Densest packings on the Shastry–Sutherland lattice that avoid given separations

The infinite Shastry–Sutherland lattice has sites (1,−2), (−2,−1), (2,1), (−1,2), repeated with periods (6,0) and (0,6), with metric R² = x² + y². Each site has an occupation n = 0 or 1. Pairs fall into symmetry classes, and no two particles may form a pair of an excluded class.

class | R² | example | pairs per site
4 | 32 | (1,−2) to (5,2) | 1/2
6 | 36 | (−4,1) to (2,1) | 2
7 | 58 | (−5,−2) to (2,1) | 2
9 | 72 | (1,−2) to (−5,4) | 1

Bound the greatest density θ of this hard-core gas, over all configurations, when the excluded classes are {4, 6}, {4, 6, 7} or {4, 6, 7, 9}.

An inequality that holds in every state of a small cluster can be averaged over all the cluster's symmetry images. That makes it a linear constraint on θ = ⟨n⟩ in any configuration, periodic or not. Below, a, b, c, … are the values on a cluster's sites, in order, and brackets give the classes of their pairs.

Excluding {4, 6}.
On the pair a (1,−2), b (5,2) [excluded], ⟨(1−a)(1−b)⟩ = 1 − 2θ ≥ 0. Hence θ ≤ 1/2.
With particles only where 3x + y ≡ 1, 11 mod 12 (8-site cell), θ = 1/2 is attained.

Excluding {4, 6, 7}.
On the triangle a (1,−2), b (5,2), c (−2,5) [all pairs excluded], only one particle fits, so 1 − 3θ ≥ 0. Hence θ ≤ 1/3.
On a (−5,−8), b (1,−8), c (2,−5), d (8,−5), e (−5,−2), f (1,−2), g (−2,−1), k (4,−1), l (2,1), m (8,1), o (−1,2), p (5,2), r (11,2), s (1,4), t (−2,5), u (4,5), v (5,8), w (11,8), add these lines, whose means follow the arrows:
  −(a + b + e + o + r + s + v + w) − 2(f + g + p + u) − 3(d + t) − 4(c + m) → −30θ
  2(cf + mp) + bc + mr + ot + st − 2(fk + fl + kp + lp) → 0, in a further class 2, with R² = 10
  2(fo + ps) − (ck + gl + km + lu) → 0, in a further class 3, with R² = 20
  gs + ou − (ko + ks) → 0, in a further class 5, with R² = 34
  3cm + gu − 2(be + rv) → 0, in a further class 9, with R² = 72
  2kt − (es + ov) → 0, in a further class 9′, with R² = 72
Over 642 allowed states the least sum is −8, so 4 − 15θ ≥ 0. Hence θ ≤ 4/15.
With particles only at (4,−13), (8,−11), (5,−10), (7,−8), (−1,−4), (1,−2), (−2,−1), (2,1), (−7,2), (7,4), (10,5), (8,7), (−2,11), (−4,13), (−1,14), (−5,16), with periods (18,0), (0,30) (60-site cell), θ = 4/15 is attained.

Excluding {4, 6, 7, 9}.
On a (1,−2), b (−2,−1), c (4,−1), d (5,2), e (−2,5), f (4,5) [ad, ae, af, bc, bd, be, bf, cf, de, ef excluded; ab, ac, cd, df in class 2], ⟨(1−b)(1−c)(1−e)(1−f) + c(1−a)(1−d)(1−e) + (1−a)(1−b)(1−d)(1−e)(1−f)⟩ = 2 − 8θ, so 1 − 4θ ≥ 0. Hence θ ≤ 1/4.
With particles only at (2,1), (5,2), (1,4), (4,5), with periods (12,0), (0,12) (16-site cell), θ = 1/4 is attained.

excluded classes | sites in the largest cluster that the bound uses | upper bound | packing's density | gap relative to that density
{4, 6} | 2 | 1/2 | 1/2 | 0
{4, 6, 7} | 18 | 4/15 | 4/15 | 0
{4, 6, 7, 9} | 6 | 1/4 | 1/4 | 0